Freezing one spin at a time: a lower bound for the dication of 1,1-diphenylethylene in the Hubbard model

The neutral parent is C₁₄H₁₂, with the SMILES C=C(c1ccccc1)c1ccccc1. Its 14 carbons, numbered in that order, have one π orbital each, and the 15 bonds are 1–2–…–8, 9–10–11–12–13–14, 2–9, 3–8 and 9–14. The Hamiltonian is H = −t Σ hᵢⱼ + U Σ nᵢ↑nᵢ↓, where hᵢⱼ = Σσ (c†ᵢσ cⱼσ + h.c.) hops along a bond. Here t = 1 and U = 2, so energies are in units of t.

We bound E₀, the lowest energy of this finite lattice model with 12 π electrons, from below using only 14×14 matrices.

Bounds are rounded outwards (lower ones down, upper ones up), unless marked “about”. Gaps and percentages come from the printed numbers.

The Hückel levels are ±2.307, ±2, ±1.536, ±1 (three times) and ±0.565, so 12 free electrons close a shell below a gap of 0.435. Minimizing the one-body part and the interaction separately gives about −17.69. From above, the best determinant found, which breaks spin symmetry with |n↑ − n↓| up to 0.21, gives −12.371 and a matrix-product state of bond dimension 200 gives E₀ ≤ −13.207, a correlation energy of 0.836.

Every multiplet has a state with six electrons of each spin. Write H = H↑ + H↓, where H↑ has the up spins' one-body terms and half of the interaction. The down electrons don't move in H↑ (a Falicov–Kimball model), so its minimum is found by freezing them on six atoms, raising those by 1, and filling the lowest six levels. H↓ has the same minimum. There are 3,003 patterns, in 574 symmetry classes, and all were bounded in interval arithmetic in 0.06 s. These are the lowest eight and the highest two. A bond is cut if just one of its ends holds a frozen electron.

frozen on | equivalent patterns | bonds cut | moving electrons there | energy ≥
{1, 2, 4, 6, 8, 10} | 4 | 10 | 1.40 | −7.0518
{1, 2, 4, 8, 10, 14} | 1 | 10 | 1.39 | −7.0484
{1, 2, 4, 8, 10, 12} | 4 | 10 | 1.40 | −7.0462
{1, 2, 4, 6, 8, 12} | 2 | 10 | 1.41 | −7.0456
{1, 2, 4, 6, 10, 12} | 4 | 10 | 1.42 | −7.0445
{1, 2, 4, 6, 8, 11} | 4 | 10 | 1.42 | −7.0166
{1, 4, 6, 8, 10, 12} | 4 | 11 | 1.42 | −7.0153
{1, 4, 6, 8, 10, 14} | 2 | 11 | 1.41 | −7.0092
{4, 5, 6, 9, 10, 11} | 8 | 5 | 1.90 | −6.4488
{4, 5, 6, 10, 11, 12} | 4 | 4 | 1.93 | −6.4002

With {1, 2, 4, 6, 8, 10} frozen, the filled levels are −2.005, −1.680, −1.216, −0.857, −0.677 and −0.618, and the next is 0.234. Before rounding, the filled levels add up to the table's first energy, so E₀ ≥ 2×(−7.0518) = −14.1036. That closes 80% of the distance from −17.69 to the upper bound and leaves 107% of the correlation energy.

Nothing yet makes the frozen and the moving electrons share one density, as the two spins do at Sᶻ = 0 in any multiplet. Adding Σ wᵢ(nᵢ↑ − nᵢ↓) to H↑ and subtracting it from H↓ leaves H unchanged, and keeps the halves mirror images. A moving electron now pays wᵢ and a frozen one −wᵢ. The table gives mean densities per spin and atom for the pattern above, each rounded on its own, and tuned values of w, with w₁ = 0.

equivalent atoms | frozen | moving | trial state | w
1 | 1 | 0.04 | 0.23 | 0
2 | 1 | 0.25 | 0.40 | 0.14
3, 9 | 0 | 0.59 | 0.43 | 0.15
4, 8, 10, 14 | 3/4 | 0.33 | 0.45 | 0.11
5, 7, 11, 13 | 0 | 0.62 | 0.47 | 0.14
6, 12 | 1/2 | 0.38 | 0.42 | 0.11

lowest patterns now | bonds cut | filled levels' sum ≥ | Σw over the pattern | energy ≥
{3, 4, 6, 7, 11, 13} | 9 | −6.0757 | 0.79 | −6.8657
{3, 4, 6, 7, 9, 11} | 10 | −6.0639 | 0.8 | −6.8639
{2, 4, 5, 7, 8, 11} | 9 | −6.0835 | 0.78 | −6.8635
{1, 2, 5, 7, 10, 12} | 10 | −6.2158 | 0.64 | −6.8558
{1, 2, 4, 6, 8, 11} | 10 | −6.2455 | 0.61 | −6.8555
{2, 3, 4, 6, 7, 11} | 8 | −6.0646 | 0.79 | −6.8546

So E₀ ≥ 2×(−6.8657) = −13.7314, and the gap shrinks by 42%, to 63% of the correlation energy. For other U and electron numbers N the same steps give:

U | N | a lowest pattern at w = 0 | bonds cut | E₀ ≥ | with tuned w | E₀ ≤ (determinant)
−4 | 12 | {3, 5, 7, 9, 11, 13} | 14 | −33.425 | −33.117 | −30.579
0.5 | 12 | {1, 2, 4, 6, 10, 12} | 10 | −16.632 | −16.433 | −16.343
4 | 12 | {1, 2, 4, 8, 10, 14} | 10 | −11.903 | −11.526 | −8.485
8 | 12 | {1, 2, 4, 8, 10, 14} | 10 | −9.587 | −9.258 | −5.691
16 | 12 | {1, 5, 6, 7, 11, 13} | 7 | −8.269 | −7.779 | −4.546
2 | 10 | {1, 4, 5, 7, 8} | 5 | −14.068 | −13.608 | −12.334
2 | 14 | {1, 3, 5, 7, 9, 11, 13} | 15 | −13.291 | −13.291 | −11.814